Two-orbital bosons with pair exchange on the hyperkagome lattice at filling 1

Each site of the infinite hyperkagome lattice (corner-sharing triangles in three dimensions) holds any number of bosons a and b, with n = n_a + n_b. A site has 4 neighbours.
H = −Σ_⟨ij⟩ K_ij + Σ u_i, with K_ij = a_i†a_j + b_i†b_j + h.c. and u = (45/2)n(n − 1) − (15/2)(a†² + b†²)(a² + b²).
Bound e, the lowest energy per site at mean density ⟨n⟩ = 1.

Bounds and percentage ranges are rounded outwards (lower ends down, upper ends up). Gaps and other percentages come from the printed numbers.

Anderson's bound writes H as a sum of overlapping cluster Hamiltonians h, each at least its lowest level. A chemical potential handles the density: replacing u by v = u − n shifts e by −1. Each h conserves N = Σ n, so small N can be diagonalized (levels at or near the minimum are rounded down, to certified floors). For the tail of large N, h is bounded by a sum of one-site floors, since ±K_ij ≤ n_i + n_j, and (a†² + b†²)(a² + b²) ≤ n² gives u ≥ −(45/2)n + 15n².
A bond has h = −K₁₂ + ¼(v₁ + v₂). On |b, b⟩, |a, b⟩, |a, a⟩, |b², 0⟩, |ab, 0⟩, |a², 0⟩ (symmetrized) it is [−1/2, 0, 0, −2, 0, 0; 0, −1/2, 0, 0, −2, 0; 0, 0, −1/2, 0, 0, −2; −2, 0, 0, 7, 0, −15/4; 0, −2, 0, 0, 43/4, 0; 0, 0, −2, −15/4, 0, 7]. For N = 0…3 the lowest levels are 0, −1.25, −1.3665, 1.622. For whole n the floor is 3.75n² − 6.875n ≥ 5n − 8.75 on each end, so h ≥ 5N − 17.5, which is at least 2.5 from N = 4 on. So e ≥ 1 + 2 × (−1.3665) ≥ −1.733.

For the star of bonds around a site, let h be 0.71u − 4.92n at the centre, plus the mean of 0.29u − 0.77n − 2K over its 4 neighbours. For N = 0…8 the lowest levels are 0, −5.123, −5.772, −6.11, −6.337, −6.3437, −5.762, −4.948, −4.013, and none is below −2.698 from there to N = 11. For whole n the floor is 10.65n² − 22.895n ≥ 3n − 15.245 on the centre and 1.0875n² − 2.32375n ≥ 3n − 6.2975 on each of 4 tips, so h ≥ 3N − 40.435, which is at least −4.435 from N = 12 on. The stars add up to H with u replaced by u − 5.69n, so e ≥ 5.69 − 6.3437 ≥ −0.654.

Trial states bound e from above. The best Gutzwiller product of one-site states that was found has probabilities P(0), P(1), … ≈ 0.040, 0.921, 0.039, <0.001, … with a condensate amplitude of 0.42. From its unrounded amplitudes, on-site energy 0.651 and hopping −0.707 give e ≤ −0.056. Products of clusters of 2 sites, holding 1/4 of the bonds, give −0.125. Those of 3 sites, holding 1/2 of the bonds, give −0.234. A pair gas starts from n = 1 everywhere, each site in its lowest state, with energy 0. Exciting a bond to the normalized first-order correction to its two sites costs Δ = 18, with matrix element τ = 0.8√5. Let ψ be the square root of a distribution that excites disjoint bonds with weight y² each, y = 0.093. As ψ ≥ 0 and no off-diagonal element of H is positive, other hops can be dropped, and a bond that is excited with probability w adds at most w(Δ − 2τ/y). The monomer–dimer recursion gives w ≥ 0.008159. With 2 bonds per site that adds at most −0.334, so e ≤ −0.334.

In the table, a cluster's bonds first have equal weights within a class, each with its share of its ends. Then each u, n and bond gets its own weight. The chemical potential is optimized for every entry. Sectors up to the listed N are certified one by one, on symmetric states, which hold the lowest level by Perron–Frobenius. A star's rim is the bonds among its tips. Gaps from the reweighted bounds to −0.334 are relative to T = 0.628, the size of the retained hopping energy in the pair gas.
clusters | sites | N ≤ | states in the largest sector | e ≥ (equal) | e ≥ (reweighted) | gap | seconds
bonds | 2 | 18 | 670 | −1.733 | −1.733 | 223% | 0.2
pairs of adjacent bonds | 3 | 7 | 416 | −1.091 | −1.032 | 111% | 0.2
triangles | 3 | 7 | 152 | −0.979 | −0.979 | 103% | 0.1
stars | 5 | 12 | 17426 | −0.708 | −0.654 | 51% | 7
stars with their rims | 5 | 10 | 13592 | −0.761 | −0.652 | 51% | 2

Once averaged over the lattice's symmetries, a state has the same ⟨n⟩, ⟨u⟩ and ⟨K⟩ throughout each class, and reweighting exploits that. The optimum of the equally weighted stars with their rims has these uncertified averages:
part | averages | its best share of the class's u or K
α: 1 site of degree 4 | ⟨n⟩ = 1.00, ⟨u⟩ = 0.90 | 0.68
β: 4 sites of degree 2 | ⟨n⟩ = 1.00, ⟨u⟩ = 0.80 | 0.32
4 bonds α–β | ⟨K⟩ = 0.70 | 0.97
2 bonds β–β | ⟨K⟩ = 0.97 | 0.03
After reweighting, ⟨u⟩ = 0.84 on sites and ⟨K⟩ = 0.75 on bonds. Leaving the weights of n, of u or of the bonds unoptimized gives −0.699, −0.730 or −0.759. With all weights free, also making equivalent sites agree on every P(n) up to n = 4 gives −0.643. At the reweighted optimum (−0.652) the 5-site cluster has N = 5. Thus −0.643 ≤ e ≤ −0.334, and the Gutzwiller bound is too high by 44% to 94% of T.

With the hopping scaled by s, using reweighted stars with their rims:
s | e ≥ | Gutzwiller e ≤
1/4 | −0.032 (limited by the tail) | 0.000
1/2 | −0.136 | 0.000
3/4 | −0.338 | 0.000
5/4 | −1.081 | −0.331
3/2 | −1.607 | −0.744
2 | −2.873 | −1.812
As e is concave in s, the true hopping energy at s = 1 is at least (−2.873 + 0.334)/1 = −2.539 and at most (−0.334 + 0.032)/0.75 < −0.402.